Two strictly correlated dipoles in a dome-shaped dot with a Gaussian core

In the continuous plane, two dipoles have a density ρ that is the sum of a part ∝ exp(−r²), holding 0.8, and a part ∝ (1 − r²/16)³ for r < 4, holding 1.2. Pairs at distance d repel with w = 1/d³. V is the least mean repulsion of any plan, a joint distribution of the two positions with density ρ.

Bounds on the repulsion are rounded outwards (lower ones down, upper ones up). Gaps come from the printed numbers.

The distance is at most r₁ + r₂, with equality on opposite sides of the centre. Its mean is therefore at most ∫rρ ≈ 0.8·0.8862 + 1.2·1.625 ≈ 2.659, and as w is falling and convex, V ≥ w(∫rρ) ≥ 0.0531. Convexity also makes it best to match small radii with large ones, since swapping partners brings two distances closer together whenever one pair has both larger radii. With N(r) the mean number within r, the optimal plan has N(r₁) = t and N(r₂) = 2 − t, for t uniform in (0, 1). The two radii meet at r = 1.21.

To bound its energy, cut t into K equal slices. Since w is convex, a pair's mean repulsion in a slice is at least w at its mean distance (Jensen), and at most the chord of w there, drawn across all distances that the positions' ranges allow (w at the least, if they are unbounded). For K = 5, with the chords from unrounded radii:
t | inner radius | outer radius | mean distance | repulsion ≥ | ≤
0 to 0.2 | 0 to 0.443 | 2.41 to ∞ | 0.29061 + 2.7843 | 0.0343 | 0.0715
0.2 to 0.4 | 0.443 to 0.652 | 1.99 to 2.41 | 0.5513 + 2.186 | 0.0487 | 0.0527
0.4 to 0.6 | 0.652 to 0.837 | 1.68 to 1.99 | 0.74569 + 1.8286 | 0.0586 | 0.0620
0.6 to 0.8 | 0.837 to 1.02 | 1.43 to 1.68 | 0.928 + 1.55 | 0.0657 | 0.0688
0.8 to 1 | 1.02 to 1.21 | 1.21 to 1.43 | 1.115 + 1.318 | 0.0694 | 0.0725

Averaging over the slices, with the last upper bound standing for V in gap/V:
K | V ≥ | V ≤ | gap/V | time
1 | 0.0531 | 0.5610 | 914% | <0.01 s
2 | 0.0547 | 0.1256 | 128% | <0.01 s
5 | 0.05534 | 0.06550 | 18% | 0.01 s
20 | 0.05555 | 0.05636 | 1.5% | 0.03 s
100 | 0.055569 | 0.055626 | 0.10% | 0.1 s
500 | 0.0555711 | 0.0555759 | 0.0086% | 0.6 s

The dual certificate is the Kantorovich potential u, with u′(r) = w′(r + f), where f is the partner's radius, and u(∞) = 0. Then u(r₁) + u(r₂) − w(d) is greatest on the plan, where it equals 0.2063, so V = ∫ρu − 0.2063. Uncertified values:
r | N(r) | f | w(r + f) | u(r) | u(f)
0.096 | 0.010 | 3.34 | 0.0247 | 0.2046 | 0.0264
0.22 | 0.052 | 2.95 | 0.0314 | 0.2014 | 0.0363
0.38 | 0.150 | 2.55 | 0.0398 | 0.1958 | 0.0503
0.55 | 0.297 | 2.186 | 0.0488 | 0.1878 | 0.0673
0.7 | 0.450 | 1.905 | 0.0566 | 0.1789 | 0.0840
0.84 | 0.603 | 1.6754 | 0.0628 | 0.1691 | 0.1001
0.97 | 0.746 | 1.491 | 0.0671 | 0.1589 | 0.1145
1.1 | 0.885 | 1.332 | 0.0695 | 0.1479 | 0.1279
1.3 | 1.085 | 1.129 | 0.0698 | 0.1306 | 0.1455
1.5 | 1.261 | 0.963 | 0.0669 | 0.1138 | 0.1594
2 | 1.606 | 0.647 | 0.0539 | 0.0780 | 0.1823
2.6 | 1.866 | 0.358 | 0.0386 | 0.0483 | 0.1967